CO₂²¹⁺ as an isosceles triangle with an apex of 120°, lowest π state: a lower bound from the local energy, built term by term

An electron moves around these fixed nuclei, with positions (x, y, z) in bohr:
  1: charge 6 at (−0.41, 0, 0)
  2: charge 8 at (0.09, 0.87, 0)
  3: charge 8 at (0.09, −0.87, 0)
E is the lowest level that is odd in z. In atomic units, without the constant repulsion between the nuclei, H = −∇²/2 + V, where V is the sum over the nuclei of −(charge)/(distance from the nucleus). The lowest such state is χ = z times a positive function, as it has no nodes beyond those that its symmetry forces. Since ∇²χ = 0, ∇²(χf) = χΔf, where Δf = ∇²f + 2∇χ·∇f/χ.
A variational calculation with many Gaussians gives E ≈ −19.862 (computed). The task is to prove a lower bound without a basis set.

Terms that are alike share a coefficient, and are written as sums:
  Σ is over all the nuclei
  Σ_A is over nucleus 1
  Σ_B is over nuclei 2 and 3
  Σ_K is over the pairs (1, 2) and (1, 3), 1.0 apart
  Σ_L is over the pair (2, 3), 1.7 apart
  Σ_T is over the triple (1, 2, 3)
Inside a sum, a, b and d are the electron's distances from the first, second and third nucleus. So |∇a| = 1 and Δa = 4/a, and c = ∇a·∇b is the cosine of the angle between the directions to the two nuclei. Also r² = x² + y² + z².

The local energy of φ = χ exp(−S) is
  W = Hφ/φ = V + ΔS/2 − |∇S|²/2.
For any state ψ of this symmetry, integration by parts gives ⟨ψ|H − W|ψ⟩ = ∫|∇ψ − ψ∇φ/φ|²/2 ≥ 0, so E ≥ inf W (Barta's inequality). Here S must be finite inside the region. It may have cusps, but no kink across a surface, which would add a delta function to W. W is concave in the coefficients of S, so optimizing them is a convex problem with one constraint for each configuration, and only a few constraints are active. Adding a multiple of f to S changes W at the rate Δf/2 − ∇S·∇f. It can raise the best bound by at most its coefficient times the sum of these rates, weighted by the active constraints' Lagrange multipliers. Limits are for ε → 0⁺. Where W diverges, the constraint is that its leading coefficient is not negative, and the rates are those of that coefficient. The rates use the printed coefficients. Multipliers and optimized values are only computed. The multipliers add up to 1, apart from those where W diverges, and negligible ones are left out. “Proved” means that W ≥ the bound was verified for all configurations by interval arithmetic on boxes, with 1/r as a coordinate far away, and with each pole bounded through its coefficient. Proved bounds are rounded down, and the gaps and their percentages come from the bounds and E as printed.

Start with S = α Σ_A(a) + β Σ_B(a), a product of orbitals on all the nuclei. W's poles at the nuclei must not be negative, so α ≥ 3 and β ≥ 4. But far away all the ∇a are parallel, so |∇S|² tends to at least 121, and the best bound is only −121/2. S needs each cusp only near its own nucleus.

Each new term comes from a scan of simple ones, with additive constants sized from the variational calculation. Every candidate in turn is added, with all the coefficients roughly optimized, and one is picked by how close its bound comes to the computed E, with a penalty for a long formula. The other candidates shown are sampled afterwards, favouring those that gain, but leaving out any that beat it or nearly tie. Pairs of the candidates shown are tried too, though some may be skipped. A pair is kept only if it looks clearly better than those tried that include the term picked and have no tiny coefficient. The search also tries dropping a term that it added earlier. These tries are reported only when they are adopted.

Round 1. About 180 candidates are tried for a term γf, including these:
  f = z²/√(1 + r²), Δf = −9z²/((1 + r²)√(1 + r²)) + 3r²z²/((1 + r²)²√(1 + r²)) + 6/√(1 + r²).
  f = ln(Σ(exp(−2a))), for which, with m for the sum, ∇m = Σ((−2 exp(−2a))∇a), Δm = Σ((4 − 8/a) exp(−2a)) and Δf = Δm/m − |∇m|²/m².
  f = ln(Σ(1/(3 + a)⁴)), for which, with m for the sum, ∇m = Σ((−4/(3 + a)⁵)∇a), Δm = Σ(20/(3 + a)⁶ − 16/(a(3 + a)⁵)) and Δf = Δm/m − |∇m|²/m².
  f = Σ_T(ln(a² + b² + d²)).
  f = Σ_K((a − b)²/(a + b)²), Δf = Σ_K(8(a − b)/(a(a + b)²) − 8(a − b)/(b(a + b)²) + 4(1 − c)/(a + b)² − 8(a − b)²/(a(a + b)³) − 8(a − b)²/(b(a + b)³) + 12(1 + c)(a − b)²/(a + b)⁴).
With all the coefficients optimized again:
  f | best γ | bound
  z²/√(1 + r²) | no gain (meaning under about 1% of what is left to gain)
  ln(Σ(exp(−2a))) | −2.1 | −20.4
  ln(Σ(1/(3 + a)⁴)) | −5.6 | −21.0
  Σ_T(ln(a² + b² + d²)) | no gain
  Σ_K((a − b)²/(a + b)²) | −1.4 | −26.7
Keep ln(Σ(exp(−2a))), so that S = α Σ_A(a) + β Σ_B(a) + γ ln(Σ(exp(−2a))).
With γ = −2.14, β = 0.5 and α = 0.02, E ≥ −20.4 is proved, which leaves a gap of 0.54 to the computed E.
At the optimum, the active constraints are:
  (1) (−0.22, 0, 0.51), 0.54 from nucleus 1: multiplier 0.79
  (2) (−0.18, 1.04, 0), 0.32 from nucleus 2: multiplier 0.21

Round 2. About 170 candidates are tried for a term δf, including these:
  f = Σ_A(ln(1 + a²)), Δf = Σ_A(10/(1 + a²) − 4a²/(1 + a²)²).
  f = Σ_L((a − b)⁴), Δf = Σ_L(16(a − b)³/a − 16(a − b)³/b + 24(1 − c)(a − b)²).
  f = ln(0.3 + r²), Δf = 10/(0.3 + r²) − 4r²/(0.3 + r²)².
  f = ln(0.03 Σ_A(exp(−8a)) + Σ_B(exp(−8a))).
  f = Σ_K(1/(a² + b²)), Δf = Σ_K(−20/(a² + b²)² + 8a²/(a² + b²)³ + 8b²/(a² + b²)³ + 16abc/(a² + b²)³).
  f = ln(Σ(exp(−8a))), for which, with m for the sum, ∇m = Σ((−8 exp(−8a))∇a), Δm = Σ((64 − 32/a) exp(−8a)) and Δf = Δm/m − |∇m|²/m².
  f = Σ_A(1/(0.1 + a²)), Δf = Σ_A(8a²/(0.1 + a²)³ − 10/(0.1 + a²)²).
With all the coefficients optimized again:
  f | rates at (1), (2) | weighted sum | best δ | bound
  Σ_A(ln(1 + a²)) | 0.58, −0.84 | 0.28 | 0.53 | −20.26
  Σ_L((a − b)⁴) | 0, −65 | −14 | −0.018 | −20.22
  ln(0.3 + r²) | 0.39, −3.5 | −0.43 | −0.034 | −20.38
  ln(0.03 Σ_A(exp(−8a)) + Σ_B(exp(−8a))) | 15, −14 | 8.9 | 0.011 | −20.31
  Σ_K(1/(a² + b²)) | 2.7, 3.0 | 2.8 | 0.030 | −20.32
  ln(Σ(exp(−8a))) | −0.16, −14 | −3.1 | −0.015 | −20.35
  Σ_A(1/(0.1 + a²)) | 11, 2.9 | 9.3 | 0.019 | −20.25
Keep Σ_L((a − b)⁴), so that S = α Σ_A(a) + β Σ_B(a) + γ ln(Σ(exp(−2a))) + δ Σ_L((a − b)⁴).
With δ = −0.02, γ = −1.93, β = 0.55 and α = 0.3, E ≥ −20.22 is proved, which leaves a gap of 0.36.
At the optimum, the active constraints are:
  (1) (−0.31, 0, 0.52), 0.53 from nucleus 1: multiplier 0.53
  (2) (−0.04, 0.82, 0.38), 0.40 from nucleus 2: multiplier 0.47

Round 3. About 170 candidates are tried for a term ηf, including these:
  f = Σ_L(ln(0.3 + ab)), Δf = Σ_L(4a/(b(0.3 + ab)) + 4b/(a(0.3 + ab)) + 2c/(0.3 + ab) − a²/(0.3 + ab)² − b²/(0.3 + ab)² − 2abc/(0.3 + ab)²).
  f = ln(Σ(1/(1 + a))), for which, with m for the sum, ∇m = Σ((−1/(1 + a)²)∇a), Δm = Σ(2/(1 + a)³ − 4/(a(1 + a)²)) and Δf = Δm/m − |∇m|²/m².
  f = Σ_A(1/(0.3 + a²)), Δf = Σ_A(8a²/(0.3 + a²)³ − 10/(0.3 + a²)²).
  f = ln(Σ(1/(0.3 + a))), for which, with m for the sum, ∇m = Σ((−1/(0.3 + a)²)∇a), Δm = Σ(2/(0.3 + a)³ − 4/(a(0.3 + a)²)) and Δf = Δm/m − |∇m|²/m².
  f = Σ_T(1/(a + b + d)).
With all the coefficients optimized again:
  f | rates at (1), (2) | weighted sum | best η | bound
  Σ_L(ln(0.3 + ab)) | −0.82, 0.19 | −0.35 | −0.072 | −20.20
  ln(Σ(1/(1 + a))) | 0.25, −0.044 | 0.11 | 1.9 | −20.06
  Σ_A(1/(0.3 + a²)) | 2.5, 1.4 | 2.0 | 0.068 | −20.13
  ln(Σ(1/(0.3 + a))) | 0.69, 0.13 | 0.43 | 0.20 | −20.14
  Σ_T(1/(a + b + d)) | 0.24, 0.15 | 0.20 | 0.57 | −20.12
Keep ln(Σ(1/(1 + a))), so that S = α Σ_A(a) + β Σ_B(a) + γ ln(Σ(exp(−2a))) + δ Σ_L((a − b)⁴) + η ln(Σ(1/(1 + a))).
With η = 1.8, δ = −0.023, γ = −2.23, β = 0.69 and α = 0.41, E ≥ −20.07 is proved, which leaves a gap of 0.21.
At the optimum, the active constraints are:
  (1) (−0.4, 0.4, 0.5), 0.64 from nucleus 1: multiplier 0.92
  (2) (0.12, 0.74, 0), 0.13 from nucleus 2: multiplier 0.06
  (3) (−0.26, 0.7, 0.37), 0.54 from nucleus 2: multiplier 0.02

Round 4. About 160 candidates are tried for a term ζf, including these:
  f = Σ_K(1/(a + b)), Δf = Σ_K(−4/(a(a + b)²) − 4/(b(a + b)²) + 4(1 + c)/(a + b)³).
  f = Σ_A(1/(0.3 + a²)).
  f = Σ_A(ln(1 + a²)).
  f = Σ_A(ln(0.1 + a²)), Δf = Σ_A(10/(0.1 + a²) − 4a²/(0.1 + a²)²).
With all the coefficients optimized again:
  f | rates at (1), (2), (3) | weighted sum | best ζ | bound
  Σ_K(1/(a + b)) | 1.4, −15, 0.30 | 0.39 | 0.069 | −20.045
  Σ_A(1/(0.3 + a²)) | 3.2, −3.4, 1.0 | 2.8 | 0.043 | −19.981
  Σ_A(ln(1 + a²)) | 0.089, 3.5, 0.63 | 0.30 | 0.073 | −20.052
  Σ_A(ln(0.1 + a²)) | −1.8, 5.9, 0.12 | −1.3 | −0.096 | −19.976
Keep Σ_A(ln(0.1 + a²)), so that S = α Σ_A(a) + β Σ_B(a) + γ ln(Σ(exp(−2a))) + δ Σ_L((a − b)⁴) + η ln(Σ(1/(1 + a))) + ζ Σ_A(ln(0.1 + a²)).
With ζ = −0.1, η = 1.5, δ = −0.02, γ = −2.19, β = 0.642 and α = 0.64, E ≥ −19.981 is proved, which leaves a gap of 0.12.

So far, S = 0.64 Σ_A(a) + 0.642 Σ_B(a) − 2.19 ln(Σ(exp(−2a))) − 0.02 Σ_L((a − b)⁴) + 1.5 ln(Σ(1/(1 + a))) − 0.1 Σ_A(ln(0.1 + a²))
gives E ≥ −19.981. The gap is 0.60% of the binding energy, −E.

The search went further. Those steps are left out, as each gained little or was not proved, but they did lead to a better bound. The best one proved is E ≥ −19.963, which leaves a gap of 0.10, and comes from
  S = 0.634 Σ_A(a) + 0.626 Σ_B(a) − 2.214 ln(Σ(exp(−2a))) − 0.02 Σ_L((a − b)⁴) + 1.52 ln(Σ(1/(1 + a))) − 0.1 Σ_A(ln(0.1 + a²)) + 0.05x²/(1 + r²)².